A one-dimensional atom A₂BC with contact forces

The real line holds two bosons A of mass 4 and charge −1, one particle B of mass 3 and charge 1 and a fixed centre C of charge 1. H = Σpᵢ²/2mᵢ + Σgᵢⱼδ(xᵢ − xⱼ) over six pairs (ħ = 1), with the charges' products g(AA) = 1, g(AB) = −1, g(AC) = −1 and g(BC) = 1. Is A₂BC stable, and where is the bottom E of its spectrum?

Decimal bounds, including those on the margin of stability, are rounded outwards (lower ones down, upper ones up). Percentages come from the printed bounds.

A pair of reduced mass μ has the cusp exp(−κ|x|), with κ = −μg: κ(AA) = −1 × 2 = −2, κ(AB) = 1 × 12/7 = 12/7, κ(AC) = 1 × 4 = 4 and κ(BC) = −1 × 3 = −3. So AB is bound at −½ × 12/7 × 1 = −6/7 and AC is bound at −½ × 4 × 1 = −2.

Share each particle's kinetic energy equally among its attractive pairs (two for A, two for B), which then have reduced masses μ(AB) = 24/7 and μ(AC) = 8. Dropping the AA and BC repulsion leaves E ≥ −Σμg²/2 = −80/7 ≥ −11.4286.

Barta: E is at least the least Hψ/ψ of any positive ψ. The product ψ of the six cusps cancels every δ, and decays in each gap at the rate a = Σκ of the pairs spanning it. With vᵢ = −∂ᵢ ln ψ/mᵢ, the six orderings up to reflection have
ordering | a | v | Hψ/ψ = −Σ½mv² | probability, rounded to sum to 1
AABC | 26/7, 80/7, 5 | −13/14, −27/14, 15/7, 0 | −169/98 − 729/98 − 675/98 = −1573/98 | 0.0027
AACB | 26/7, 80/7, 3/7 | −13/14, −27/14, 0, 1/7 | −169/98 − 729/98 − 3/98 = −901/98 | 0.0311
ABAC | 26/7, 5/7, 5 | −13/14, 1, −15/14, 0 | −169/98 − 3/2 − 225/98 = −541/98 | 0.0426
ABCA | 26/7, 5/7, 26/7 | −13/14, 1, 0, 13/14 | −169/98 − 3/2 − 169/98 = −485/98 | 0.0573
ACAB | 26/7, 5/7, 3/7 | −13/14, 0, 1/14, 1/7 | −169/98 − 1/98 − 3/98 = −173/98 | 0.4971
BAAC | 3/7, 5/7, 5 | −1/7, −1/14, −15/14, 0 | −3/98 − 1/98 − 225/98 = −229/98 | 0.3692
The least value, in AABC, proves E ≥ −1573/98 ≥ −16.0511. The probabilities go as 1/Πa, and averaging with their unrounded values gives E ≤ −2.5877.

The v need not be a gradient. Squaring ∂ᵢ + mᵢvᵢ proves E ≥ −max Σ½mv² whenever the separation speeds of two neighbours, before and after their exchange, add up to at least −2g: −2 for AA, 2 for AB, 2 for AC and −2 for BC. The centre C keeps v = 0. The optimum rounds to this, with v reversed and negated in mirror images.
ordering | v | Σ½mv²
AABC | 0.01, −0.98, 1.32, 0 | 4.5346
AACB | −0.44, −1.44, 0, 0 | 4.5344
ABAC | −1.12, −0.58, −0.88, 0 | 4.5622
ABCA | −0.66, 0.88, 0, 1.12 | 4.5416
ACAB | −1.08, 0, 0.56, 1.02 | 4.5206
BAAC | −1.38, 0.08, −0.92, 0 | 4.5622
In ABCA, for instance, AB has 1.54 + 0.46 = 2 with BACA, BC has −0.88 − 0.88 = −1.76 with ACBA and CA has 1.12 + 0.88 = 2 with ABAC. Hence E ≥ −4.5622.

For an upper bound, let the rate in a gap depend freely on the two groups that it separates: a = 3.8 for A–ABC, 2.1 for B–A₂C, 6.3 for C–A₂B, 9.9 for A₂–BC and 2.7 for AB–AC.
ordering | probability, rounded to sum to 1 | v | Σ½mv² | contacts Σga
AABC | 0.0319 | −0.95, −1.525, 1.2, 0 | 8.616 | 3.8 − 9.9 + 6.3 = 0.2
AACB | 0.0956 | −0.95, −1.525, 0, 0.7 | 7.191 | 3.8 − 9.9 + 2.1 = −4
ABAC | 0.1169 | −0.95, 11/30, −0.9, 0 | 3.627 | −3.8 − 2.7 − 6.3 = −12.8
ABCA | 0.1937 | −0.95, 11/30, 0, 0.95 | 3.812 | −3.8 + 2.7 − 3.8 = −4.9
ACAB | 0.3505 | −0.95, 0, 0.15, 0.7 | 2.585 | −3.8 − 2.7 − 2.1 = −8.6
BAAC | 0.2114 | −0.7, −0.15, −0.9, 0 | 2.400 | −2.1 + 2.7 − 6.3 = −5.7
The unrounded entries give E ≤ −3.5028, and sums of 3, 8 and 24 such functions, with identical particles told apart and then symmetrized, give −3.5844, −3.6597 and −3.6890 (1.3 s).

Against E ≤ −3.6890, relative gaps are 210% for shared kinetic energy, 335% for Barta and 23% for the unrounded v, whose bound is −4.5397 (20 ms). Dropping the AA repulsion lowers that to −5.945. Dropping the BC repulsion lowers that to −5.355. Uncertified, the optimum's multipliers (and the trial state) give probability 0.207 (0.334) to ACAB, 0.241 (0.189) to ABCA and 0.120 (0.169) to BAAC, the trial state's three likeliest orderings, while ⟨δ⟩ is 0.71 (1.02) for AA, 1.82 (1.51) for AB, 3.08 (3.10) for AC and under 0.01 (0.83) for BC.

The same bound on the fragments gives thresholds of −20/7 for AB + AC, at least −2.8190 for A + ABC, at least −2.7778 for B + A₂C, at least −1.6021 for C + A₂B and 0 for A₂ + BC. So A₂BC is stable, by at least 0.8318 and at most 1.6826, against AB + AC.